Three electrons on a sphere around a monopole

Three electrons move on a continuous sphere of radius R = 5 bohr, pierced evenly by five flux quanta (all Landau levels, no Zeeman term). In units of R and ħ²/mR², and with kinetic momenta π, H = Σ½πᵢ² + ΣV over three pairs, with V = 5/r along the chord r. E is the lowest level with S = 1/2, L = 3/2.

Bounds are rounded outwards (lower ones down, upper ones up). Gaps come from the printed numbers.

Shells l = 5/2, 7/2, 9/2, 11/2, … have energies 1.25, 4.75, 9.25, 14.75, … This symmetry first occurs in the configuration (5/2)³, and has 1, 4, 4, 3, 1, 8, 2, … multiplets at kinetic energies 3.75, 7.25, 10.75, 11.75, 14.25, 15.25, 17.25, … So r ≤ 2 gives E ≥ 3.75 + 3 × 2.5 = 11.25.

In Legendre polynomials 1/r = ΣPₖ and r = 4/3 − (4/5)P₁ − (4/21)P₂ − (4/45)P₃ − (4/77)P₄ − … By exchange symmetry and angular momentum J, that state and the first of some other symmetries have these numbers of pairs.
pair | J | ⟨1/r⟩ = ⟨P₀⟩ + ⟨P₁⟩ + … | ⟨r⟩ | S = 1/2, L = 3/2 | S = 3/2, L = 3/2 | S = 3/2, L = 5/2 | S = 1/2, L = 1/2
(5/2)², antisymmetric | 0 | 1 − 5/7 + 5/14 − 5/42 + 1/42 + … = 6/11 | 24/13 | 0 | 0 | 2/3 | 0
(5/2)², antisymmetric | 2 | 1 − 23/49 + 1/28 + 29/588 − 1/84 + … = 325/539 | 1700/1001 | 3/7 | 15/7 | 5/6 | 3/2
(5/2)², antisymmetric | 4 | 1 + 5/49 − 5/28 − 95/1764 − 1/252 + … = 4199/4851 | 1292/1001 | 15/14 | 6/7 | 3/2 | 0
(5/2)², symmetric | 1 | 1 − 31/49 + 23/98 − 11/294 − 1/294 + … = 130/231 | 1800/1001 | 6/5 | 0 | 0 | 0
(5/2)², symmetric | 3 | 1 − 11/49 − 29/196 + 79/1764 + 19/1764 + … = 1105/1617 | 1.5366 | 3/10 | 0 | 0 | 3/2
For S = 1/2, L = 3/2, first order is 3.75 + 5 × (0.2584 + 0.9274 + 0.6753 + 0.2050), so E ≤ 14.081. Bazley's V ≥ Π(ΠV⁻¹Π)⁻¹Π, with Π projecting on this configuration, puts 1/⟨r⟩ for ⟨1/r⟩, giving 3.75 + 5 × (0.2524 + 0.8301 + 0.6673 + 0.1952) ≈ 13.475, but the untouched levels start at 7.25, so only that much is proved.

Projecting V + c on all products under a kinetic cut leaves the others above cut − 3c. For example 1/(V + 7.8) ≈ 0.0833 − 0.0217P₁ − 0.0130P₂ − 0.00863P₃ − … Against Rayleigh–Ritz there, relative to the Coulomb shift 9.98:
cut | multiplets | c | lower | upper | gap | time
11.75 | 9 | 0 | 11.750 | 13.764 | 20% | 40 ms
17.25 | 21 | 1.1 | 13.722 | 13.739 | 0.17% | 0.099 s
25.25 | 46 | 3.8 | 13.7282 | 13.7346 | 0.064% | 0.28 s
37.25 | 98 | 7.8 | 13.7305 | 13.7329 | 0.024% | 2.6 s
At the last cut c = 0 would give 13.7289. Altogether 13.7305 ≤ E ≤ 13.7329. In the trial state's main configurations, the projected (and trial) state has weight 0.946 (0.945) in (5/2)³, 0.041 (0.042) in (5/2)²(7/2), 0.010 (0.010) in (5/2)(7/2)², 0.001 (0.001) in (5/2)²(9/2) and 0.001 (0.001) in (5/2)(7/2)(9/2), and its pairs average P₁ ≈ −0.351 (−0.351), P₂ ≈ −0.024 (−0.025) and P₃ ≈ 0.024 (0.024).

The same method encloses those other symmetries' lowest levels.
symmetry | first in | first order | lowest level | against E
S = 3/2, L = 3/2 | (5/2)³ | 3.75 + 5 × (1.2921 + 0.7419) ≈ 13.920 | [13.6117, 13.6130] | 0.1175 to 0.1212 below
S = 3/2, L = 5/2 | (5/2)³ | 3.75 + 5 × (0.3636 + 0.5025 + 1.2984) ≈ 14.573 | [14.0940, 14.0967] | 0.3611 to 0.3662 above
S = 1/2, L = 1/2 | (5/2)³ | 3.75 + 5 × (0.9045 + 1.0250) ≈ 13.398 | [13.2976, 13.2989] | 0.4316 to 0.4353 below